Exact dimer ground states of a spin-(½, ½, 1, 1) chain with two dimers per cell

Each cell n ∈ ℤ has spins aₙ, bₙ, cₙ and dₙ of lengths ½, ½, 1 and 1 (ħ = 1), in that order. With Tₙ = aₙ + bₙ and Uₙ = cₙ + dₙ,

H = D + λV, D = Σₙ [0.5 Tₙ² + 0.5 Uₙ²], V = Σₙ [aₙ·Uₙ + bₙ·Uₙ − aₙ₊₁·Uₙ].

Singlets on these dimers have energy 0. Bracket the range −λ₋ ≤ λ ≤ λ₊ in which no state is lower.

Bounds are rounded outwards (lower ones down, upper ones up), but values after ≈ are rounded to the nearest. Percentages come from the printed bounds.

If C is a spin, or a sum of spins, outside a dimer of total spin T, and has length at most ℓ, then −r T²/2 ≤ C·T ≤ ℓ T²/2, with r = 1 for ℓ = ½ and ℓ + 1 otherwise, the triplet being the worst case. H ≥ 0 as long as each dimer's term in D pays for its terms in λV.

For λ > 0, the terms of V, grouped by dimer, obey (aₙ + bₙ)·Uₙ − aₙ₊₁·Uₙ ≥ −(2 + 1/2) Uₙ²/2, so λ₊ ≥ 2/5. H is also the sum of the translates of

0.5 T₁² + 0.5 U₁² + λ[a₁·U₁ + b₁·U₁ − a₂·U₁],

which on a₁…a₂ first turns negative at |λ| = 0.8769 for total spin ½, 1.0293 for 3/2 and 2.0969 for 5/2 (and no sooner for any other), so λ₊ ≥ 0.876.

Any state with ⟨λV⟩ < 0 wins once |λ| > ⟨D⟩/|⟨V⟩|. Trial states that gained little or nothing are left out. As a product state that repeats every two cells, couple b₁ + c₁ (spin 3/2) with d₁ to total spin ½, pointing down, so that ⟨b₁·d₁⟩ = −5/6, ⟨c₁·d₁⟩ = −5/3, ⟨bᶻ₁⟩ = −5/18, ⟨cᶻ₁⟩ = −5/9 and ⟨dᶻ₁⟩ = 1/3; couple c₂ with a₂ to total spin ½, pointing up, so that ⟨a₂·c₂⟩ = −1, ⟨cᶻ₂⟩ = 2/3 and ⟨aᶻ₂⟩ = −1/6; likewise d₂ with b₂, pointing up; point a₁ up. Per cell this has ⟨D⟩ = 25/12 and ⟨V⟩ = −91/54, so λ₊ ≤ 225/182 ≈ 1.2363. The best state of a finite run, with singlets elsewhere, gives λ₊ ≤ 1 on a₁…d₁ (total spin 0), 0.9173 on a₁…b₂ (0) and 0.9147 on a₁…b₃ (0). Matrix-product states of bond dimension χ give λ₊ ≤ 1.9731/2.1644 ≤ 0.9117 (χ = 16). Sharing each term among its copies in a cluster, equally or optimally, gives these lower bounds on λ₊:

best cluster tried of each length | equal shares | optimized | short of 0.9117 by | time
a₁…a₂ | 0.876 | 0.876 | 3.9% | 0.02 s
d₁…a₃ | 0.876 | 0.876 | 3.9% | 0.03 s
c₁…a₃ | 0.716 | 0.887 | 2.7% | 0.08 s
b₁…a₃ | 0.869 | 0.887 | 2.7% | 0.2 s
a₁…a₃ | 0.876 | 0.9033 | 0.92% | 0.8 s
d₁…a₄ | 0.876 | 0.9033 | 0.92% | 7 s

So 0.9033 ≤ λ₊ ≤ 0.9117. The lower bound comes from the row a₁…a₃, and the upper from the state with χ = 16, by separate certificates that are not printed.

For λ < 0, the terms of −V, grouped by dimer, obey aₙ₊₁·Uₙ − (aₙ + bₙ)·Uₙ ≥ −(1 + 1) Uₙ²/2, so λ₋ ≥ 1/2. H is also the sum of the translates of

0.45 T₁² + 0.05 T₂² + 0.5 U₁² + λ[a₁·U₁ + b₁·U₁ − a₂·U₁],

which on a₁…b₂ first turns negative at |λ| = 1.1000 for total spin 0, 1.0652 for 1, 1.0588 for 2 and 1.1612 for 3 (and no sooner for any other), so λ₋ ≥ 1.058.

As a product state that repeats every two cells, couple c₁ + d₁ (spin 2) with a₂ to total spin 3/2, pointing down, so that, for example, ⟨c₁·a₂⟩ = −3/4, ⟨cᶻ₁⟩ = −9/10 and ⟨aᶻ₂⟩ = 3/10; likewise c₂ + d₂ with a₃, pointing up; point b₂ up and b₁ down. Per cell this has ⟨D⟩ = 39/10 and ⟨V⟩ = 147/50, so λ₋ ≤ 65/49 ≈ 1.3265. Finite runs give λ₋ ≤ 1.3204 on a₁…b₂ (total spin 3), 1.2339 on c₁…b₃ (1) and 1.2120 on a₁…b₃ (0). Matrix-product states give λ₋ ≤ 1.8786/1.7068 ≤ 1.1007 (χ = 8) and 1.8566/1.6925 ≤ 1.097 (χ = 16). The shares printed above for a₁…b₂ are rounded, so its optimized bound below is higher. Clusters give these lower bounds on λ₋:

best cluster tried of each length | equal shares | optimized | short of 1.097 by | time
a₁…a₂ | 0.9999 | 0.9999 | 8.9% | 0.02 s
a₁…b₂ | 0.950 | 1.060 | 3.4% | 0.03 s
c₁…a₃ | 0.929 | 1.066 | 2.8% | 0.07 s
a₁…d₂ | 0.780 | 1.070 | 2.5% | 0.2 s
a₁…a₃ | 0.9999 | 1.080 | 1.5% | 0.5 s
d₁…a₄ | 0.9999 | 1.080 | 1.5% | 4 s

So 1.08 ≤ λ₋ ≤ 1.097. The lower bound comes from the row a₁…a₃, and the upper from the state with χ = 16, by separate certificates that are not printed.